Finite-size gap criteria for the q-deformed AKLT chain at q = 4

On an infinite chain with the spin-1 states |+⟩, |0⟩, |−⟩, Ω has amplitudes ⋯A(s₁)A(s₂)⋯, where
A(+) = [[0,17], [0,0]]
A(0) = [[1,0], [0,−16]]
A(−) = [[0,0], [−4,0]]
In H = Σhᵢ, each h projects 2 adjacent sites on the kernel of their density matrix in Ω. Bound the bulk gap Δ.

All bounds are rounded outwards (lower ones down, upper ones up). The percentage width comes from the printed bounds.

The entries of A(s₁)A(s₂) give the 2-site states that occur in Ω:
(1,1): −68|+−⟩ + |00⟩
(1,2): −272|+0⟩ + 17|0+⟩
(2,1): 64|0−⟩ − 4|−0⟩
(2,2): 256|00⟩ − 68|−+⟩
They span 4 of 9 dimensions. Products of length 2 span all 2×2 matrices and 3 sites have exactly 4 zero-energy states. So on any longer stretch those differ only by their end indices, and Ω is the infinite chain's only one. The range of h is the orthogonal complement, spanned by these vectors:
|++⟩
|−−⟩
|+0⟩ + 16|0+⟩
|+−⟩ + 68|00⟩ + 256|−+⟩
|0−⟩ + 16|−0⟩

H² is H plus anticommutators, and only those of overlapping terms can be negative. Projectors obey {h₁,h₂} ≥ −c(h₁ + h₂), where c² is the largest eigenvalue x < 1 of h₁h₂. Its distinct blocks with such an x above 0:
On the 3 states connected to |++0⟩ h₁ and h₂ have ranks 2 and 2; (66049x − 256)(x − 1) = 0; x = 256/66049
On the 6 states connected to |++−⟩ h₁ and h₂ have ranks 3 and 3; x = 256/66049
On the 7 states connected to |+0−⟩ h₁ and h₂ have ranks 3 and 3; x = 256/66049
So c ≤ 16/257: H² ≥ (1 − 2c)H gives Δ ≥ 225/257.

Finite-size criteria. Let εₘ be the least nonzero level of m consecutive terms. Here ε₂ ≥ 0.9377, so for weights wⱼ the translates of (Σwⱼhⱼ)² sum to at least ε₂(Σwⱼ)²H/2, by Cauchy–Schwarz. That sum counts the products of terms n apart with weight qₙ = Σwⱼwⱼ₊ₙ. Compared with q₁H², it lacks only products of commuting terms, which are ≥ 0, and h² = h bounds its excess.
Knabe's flat weights: w = (1, 1), q = (2, 1), so H² + H ≥ (2²/2)·0.9377H, and Δ ≥ 0.8754.

The transfer map E(X) = ΣA(s)XA(s)ᵀ is [[1,289], [16,256]] on X₁₁,X₂₂ and −16 on X₁₂ (likewise transposed). From (x + 16)³(x − 273) = 0 its top eigenvalue is λ = 273, with left eigenvector L = diag(1, 17) and right R = diag(17, 16). The next in modulus is −16, so the correlation length is 0.352.

One site has density matrix [[16,0,0], [0,241,0], [0,0,16]]/273. A single mode Σₓe^(ikx)(Oₓ − ⟨O⟩)Ω is orthogonal to Ω, so Δ is at most its energy f/S, where f and S are the Fourier sums over all x of ⟨O₀†HOₓ⟩ and of the connected Cₓ = ⟨O₀†Oₓ⟩. Cₓ and S come from unrounded values. Leaving out each O that repeats a bound:
O | ⟨O⟩ | C₀, C₁, C₂ | f | k | S | Δ ≤
Sᶻ | 0 | 32/273, −0.0620, 0.00364 | 0.1099 − 0.1099 cos k | π | 64/257 | 0.883
|+⟩⟨+| | 16/273 | 0.0552, −0.00343, 0.000201 | 0.0550 − 0.000428 cos k | π | 0.0625 | 0.887
|+⟩⟨0| | 0 | 241/273, −0.00343, 0.000201 | 0.883 + 0.0962 cos k | π | 62449/70161 | 0.884
|+⟩⟨−| | 0 | 16/273, 0, 0 | 0.117 − 0.000428 cos k | 0 | 16/273 | 1.99
|0⟩⟨+| | 0 | 16/273, −0.00343, 0.000201 | 0.0618 − 0.000453 cos k | π | 0.0659 | 0.945
|0⟩⟨0| | 241/273 | 0.103, 400/8281, −0.00283 | 0.1099 + 0.1082 cos k | 2π/3 | 0.05835 | 0.957
Optimizing a plane wave of one tensor B that replaces the A's on 1, 2, 3, 4, 5 sites (8, 24, 72, 216, 648 parameters, 4 s) gives Δ ≤ 0.88299, 0.882806, 0.882806, 0.882806, 0.882806 at k = π.

The lower bounds from each length follow. A semidefinite program also finds a γ for which H² − γH splits into positive m-term pieces and positive distant products, so Δ ≥ γ.
m | largest matrix | εₘ ≥ | Knabe | unknowns in the program | γ | seconds
2 | 7 | 0.9377 | 0.8754 | 5 | 0.8754 | 0.04
3 | 19 | 0.9146 | 0.8719 | 59 | 0.882753 | 0.07
4 | 51 | 0.9036 | 0.871 | 525 | 0.882805 | 0.4
5 | 141 | 0.8975 | 0.871 | – | not run | 0.07
6 | 393 | 0.8937 | 0.872 | – | not run | 0.5

So 0.882805 ≤ Δ ≤ 0.882806, a width of under 0.001% of the upper bound.

Multiplying A(0) by t and rebuilding h gives these brackets, from γ on 4 terms and B on 4 sites:
t | correlation length | Δ
1/3 | 2.40 | 0.0363 to 0.0365
1/2 | 1.09 | 0.266 to 0.267
1 | 0.352 | 0.882 to 0.883
2 | 0.360 | 0.876 to 0.877
3 | 0.361 | 0.875 to 0.876